How much charge puts FBe¹²⁺'s 4fφ level at −3.125?

An electron in ℝ³ has H = −½Δ − λ(9/r_A + 4/r_B) in atomic units, with A and B fixed 0.4 apart. 4fφ is the lowest level with axial angular momentum 3. We enclose the coupling λ at which its energy is −3.125.

Bounds are rounded outwards (lower ones down, upper ones up), and the denominator ⟨P·WP⟩ is rounded down. Gaps come from the printed bounds.

Put ξ = (r_A+r_B)/0.4, η = (r_B−r_A)/0.4 and ψ = (x+iy)³e^(−0.5ξ)P(ξ,η), with AB along z. Times 2r_Ar_B, the equation becomes LP = λWP, with W = 5.2ξ + 2η ≥ 3.2 and
LP = −(ξ²−1)(P_ξξ − P_ξ) − 8ξ(P_ξ − 0.5P) − (1−η²)(P_ηη − 0.25P) + 8ηP_η.
L is symmetric for the weight [(ξ²−1)(1−η²)]³e^(−ξ), under which ξ and η are independent, with ⟨ξ⟩ = 266/37, ⟨ξ²⟩ = 2165/37, ⟨η²⟩ = 1/9, ⟨η⁴⟩ = 1/33 and ⟨η⁶⟩ = 5/429.

λ is the lowest eigenvalue of this problem, and Temple's bound needs a floor ρ under the second. The values of 1/λ are the eigenvalues of the attraction relative to −½Δ + 3.125. For one charge Z they are (2/5)Z times 1/4 (once), 1/5, 1/6, …, from hydrogen's levels at m = 3. By Weyl's inequality, the sum's second is at most A's second plus B's first. So 1/λ₂ ≤ (18/5)(1/5) + (8/5)(1/4), and ρ = 25/28 will do. Adding the two top ones already gives λ ≥ 10/13.

L acts as
L(1) = 0.25 + 4ξ − 0.25η²,
L(η) = 8.25η + 4ξη − 0.25η³,
so P = 5 + η has LP = 1.25 + 20ξ + 8.25η + 4ξη − 1.25η² − 0.25η³ and WP = 26ξ + 10η + 5.2ξη + 2η².
Then ⟨P·LP⟩/⟨P·WP⟩ ≈ 728.5788/940.9705, the mean, is between 0.77428 and 0.77429, so λ ≤ 0.77429. The residual f = LP − 0.77WP is
1.25 − 0.02ξ + 0.55η − 0.004ξη − 2.79η² − 0.25η³.
Averaged over η, f² is about 1.049 − 0.03803ξ + 0.0004018ξ², and its exact coefficients give ⟨f²⟩ ≤ 0.800. The variance is at most ⟨f²/W⟩/⟨P·WP⟩, and W ≥ 3.2 puts that under 0.800/(3.2×940.9705) ≤ 0.000266. Temple's bound, mean − variance/(ρ − mean), is λ ≥ 0.77428 − 0.000266/(25/28 − 0.77429) ≥ 0.7720.

Goerisch's device recovers what W ≥ 3.2 wastes: for any polynomial w, ⟨f²/W⟩ ≤ 2⟨fw⟩ − ⟨Ww²⟩ + ⟨(f−Ww)²⟩/3.2. From 0.250 at w = 0, the best w of degrees (0,1) in ξ and η gives 0.0944 (λ ≥ 0.77343), (1,2) gives 0.0321 (λ ≥ 0.77399), (1,4) gives 0.0321 (λ ≥ 0.77399), (2,6) gives 0.0272 (λ ≥ 0.77403) and (4,8) gives 0.0256 (λ ≥ 0.77405).

At w = 0, dropping any term but the 5 from 5 + η leaves [0.752, 0.776] without η.

Lehmann's method maximizes Temple's bound over all P of given degrees in ξ and η, still with ρ = 25/28. The small w has the same degrees as P, and the large w, which the gap refers to, one more in ξ and two more in η. Each row raises whichever degree turns out to help more.
degrees | λ ≥ (small w) | λ ≥ (large w) | λ ≤ | gap/λ | time
(0,0) | 0.7557 | 0.7727 | 0.7752 | 0.32% | 1 ms
(0,1) | 0.77363 | 0.77415 | 0.77429 | 0.018% | 2 ms
(1,1) | 0.773916 | 0.774211 | 0.774269 | 0.0075% | 4 ms
(1,2) | 0.774205 | 0.774241 | 0.774261 | 0.0026% | 7 ms
(2,2) | 0.7742433 | 0.7742532 | 0.7742591 | 0.00076% | 20 ms
(3,2) | 0.7742525 | 0.7742567 | 0.7742589 | 0.00028% | 20 ms
(4,2) | 0.77425525 | 0.77425785 | 0.77425880 | 0.00012% | 40 ms
(5,2) | 0.77425614 | 0.77425826 | 0.77425878 | 6.7×10⁻⁵% | 60 ms
(5,3) | 0.77425816 | 0.77425844 | 0.77425875 | 4.0×10⁻⁵% | 0.1 s

By scaling, charges 9 and 4 at the distance 0.4λ have the energy (−3.125)/λ². By the virial theorem, distance times energy falls as they part, so FBe¹²⁺ at 0.4 has 4fφ below (−3.125)/0.774259 ≤ −4.036.